Band minimum with anisotropic spin–orbit coupling, in a centred rectangular lattice with plane group c2mm

A spin-½ particle in the infinite plane has H = p² + 0.5 p₁σy − 0.25 p₂σx + V, where p₁ and p₂ are the components of −i∇ along ∇x and across it (on the side of ∇y), and

V = 2 C₁ − 1.5 C₂
C₁ = cos x cos y
C₂ = cos 2x cos 2y

The coordinates are the phases bᵢ·r of the conventional cell's reciprocal basis, so ∇² = ∂x² + 1.5∂y², with energies in units of ħ²b₁²/2m. Reciprocal vectors G = (h, j) have integer entries with h + j even, and |G|² = h² + 1.5j². Bound its least energy E₁ over all Bloch vectors.

Bounds are rounded outwards (lower ones down, upper ones up), and squared distances are rounded up. Percentages come from the printed numbers.

Term by term, V ≥ v = −(2×1 + 1.5×1) = −3.5. First bound E₀, the least energy of p² + V, whose eigenfunction is positive and so fully symmetric.

function | t = p² | mean square
f₁ = 1 | 0 | 1
f₂ = cos x cos y | 2.5 | 1/4
f₃ = cos 2x | 4 | 1/2
f₄ = cos 2y | 6 | 1/2
f₅ = cos 2x cos 2y | 10 | 1/4
f₆ = cos 3x cos y | 10.5 | 1/4
f₇ = cos x cos 3y | 14.5 | 1/4
f₈ = cos 3x cos 3y | 22.5 | 1/4

C₁f₁ = f₂
C₂f₁ = f₅
Vf₁ = 2 f₂ − 1.5 f₅
C₁f₂ = (1/4) f₁ + (1/4) f₃ + (1/4) f₄ + (1/4) f₅
C₂f₂ = (1/4) f₂ + (1/4) f₆ + (1/4) f₇ + (1/4) f₈
Vf₂ = 0.5 f₁ − 0.375 f₂ + 0.5 f₃ + 0.5 f₄ + 0.5 f₅ − 0.375 f₆ − 0.375 f₇ − 0.375 f₈

Orthogonal to f₁ and f₂, p² + V ≥ t + v ≥ 4 − 3.5 = 0.5. So E = −0.617 is a lower bound if the Schur complement of p² + V − E on f₁ and f₂ is nonnegative. Each other function lowers that by at most the product of its couplings over t + v − E, which leaves [[a, b], [b, c]], with
a = 0.617 − 0.5625/7.117 ≥ 0.5379
c = 0.6855 − 0.125/1.117 − 0.125/3.117 − 0.0625/7.117 − (9/256)/7.617 − (9/256)/11.617 − (9/256)/19.617 ≥ 0.5152
|b| = |0.5 + 0.1875/7.117| ≤ 0.5264
As a > 0 and ac ≥ b², E₀ ≥ −0.617. From above, f₁ + u f₂ has energy (u + 0.53125 u²)/(1 + 0.25 u²), and u = −0.79 gives E₀ ≤ −0.396. More functions give −0.51439 ≤ E₀ ≤ −0.51438.

Without V the least energy is min [p² − 0.5 |p|] = −0.0625, so E₁ ≥ −3.5625. Multiplying the minimizing spinor plane wave by that eigenfunction gives E₁ ≤ E₀ − 0.0625 ≤ −0.5768. Completing squares, H = (p₁ + 0.25σy)² + (p₂ − 0.125σx)² − 0.078125 + V. A gauge field, even a matrix one, can't bring the kinetic energy below that of the spinor's modulus, so this diamagnetic inequality gives E₁ ≥ E₀ − 0.078125 ≥ −0.5926. Or give a share s of p² to the spin terms and the rest to V, and add the two parts' least energies. These rows include the best of s = 0.1, 0.2, …, 0.9:

s | spin part ≥ | lattice part ≥ | E₁ ≥
0.1 | −0.6250 | −0.5729 | −1.1979
0.3 | −0.2084 | −0.7333 | −0.9417
0.5 | −0.1250 | −0.9876 | −1.1126

V's symmetries, with the spin turned to match, and time reversal leave 1/4 of the zone, a quadrilateral with corners Γ = (0, 0), (1, 0), (1, 1/6) and (0, 5/6). Keep 138 spinor waves, and use H ≥ p² − 0.5 |p| − 3.5 on the rest, with |p| ≥ |G| − max |k|, in a Schur complement at energy 1.1, to get a lower matrix. Cut the domain into cells, and let μ be the lower matrix's least eigenvalue at k, which is at most the lowest band there. For any point c, μ − |k − c|² is concave in k, so its least value at the corners bounds the whole cell. With rounded entries, eight triangles give E₁ ≥ −0.6285:

corners | μ there | c | squared distance to c | least difference
Γ, (1/2, 0), (1/2, 1/12) | −0.5382, −0.5398, −0.5345 | (0.25, 0.02) | 0.0631, 0.0631, 0.0686 | −0.6031
Γ, (1/2, 1/12), (1/4, 1/4) | −0.5382, −0.5345, −0.5361 | (0.25, 0.04) | 0.0649, 0.0654, 0.0662 | −0.6031
Γ, (1/2, 1/2), (0, 5/12) | −0.5382, −0.3788, −0.4735 | (0.19, 0.19) | 0.0903, 0.2403, 0.1132 | −0.6285
(0, 5/12), (1/2, 1/2), (0, 5/6) | −0.4735, −0.3788, −0.2910 | (0.15, 0.48) | 0.0286, 0.1231, 0.2098 | −0.5021
(1/4, 1/4), (1/2, 1/12), (1/2, 1/2) | −0.5361, −0.5345, −0.3788 | (0.37, 0.17) | 0.0240, 0.0282, 0.1803 | −0.5627
(1/2, 0), (1, 0), (1/2, 1/12) | −0.5398, −0.2570, −0.5345 | (0.5, 0.02) | 0.0006, 0.2506, 0.0061 | −0.5406
(1/2, 1/12), (1, 0), (1, 1/6) | −0.5345, −0.2570, −0.2910 | (0.52, 0.09) | 0.0005, 0.2426, 0.2393 | −0.5350
(1/2, 1/12), (1, 1/6), (1/2, 1/2) | −0.5345, −0.2910, −0.3788 | (0.5, 0.17) | 0.0113, 0.2501, 0.1634 | −0.5458

Ritz's value at about (0.252, 0), found by the bisection below, gives E₁ ≤ −0.582755. The slack is the distance to the best upper bound, as a share of E₀ − E₁ ≈ 0.0684. Now bisect the worst cell repeatedly, each half keeping its parent's bound if that is better. Here the corner values and distances aren't rounded.

method | E₁ ≥ | slack | time
diamagnetic | −0.5926 | 14% | –
sharing, s = 0.3 | −0.9417 | 525% | –
two triangles | −0.7907 | 304% | 39 ms
eight triangles | −0.6249 | 62% | 0.2 s
30 triangles | −0.58292 | 0.24% | 0.9 s
120 triangles | −0.582757 | 0.0029% | 3.8 s

So −0.582757 ≤ E₁ ≤ −0.582755. At Γ the band is at least −0.5382, so the minimum isn't there. The spin terms gain between 1.09 and 1.10 times what they do without V. At other couplings:

spin–orbit terms times | E₀ − E₁ | without V | a near-best k
0.5 | [0.0170, 0.0171] | 0.0156 | (0.13, 0)
1 | [0.0683, 0.0684] | 0.0625 | (0.25, 0)
1.5 | [0.1542, 0.1543] | 0.1406 | (0.38, 0)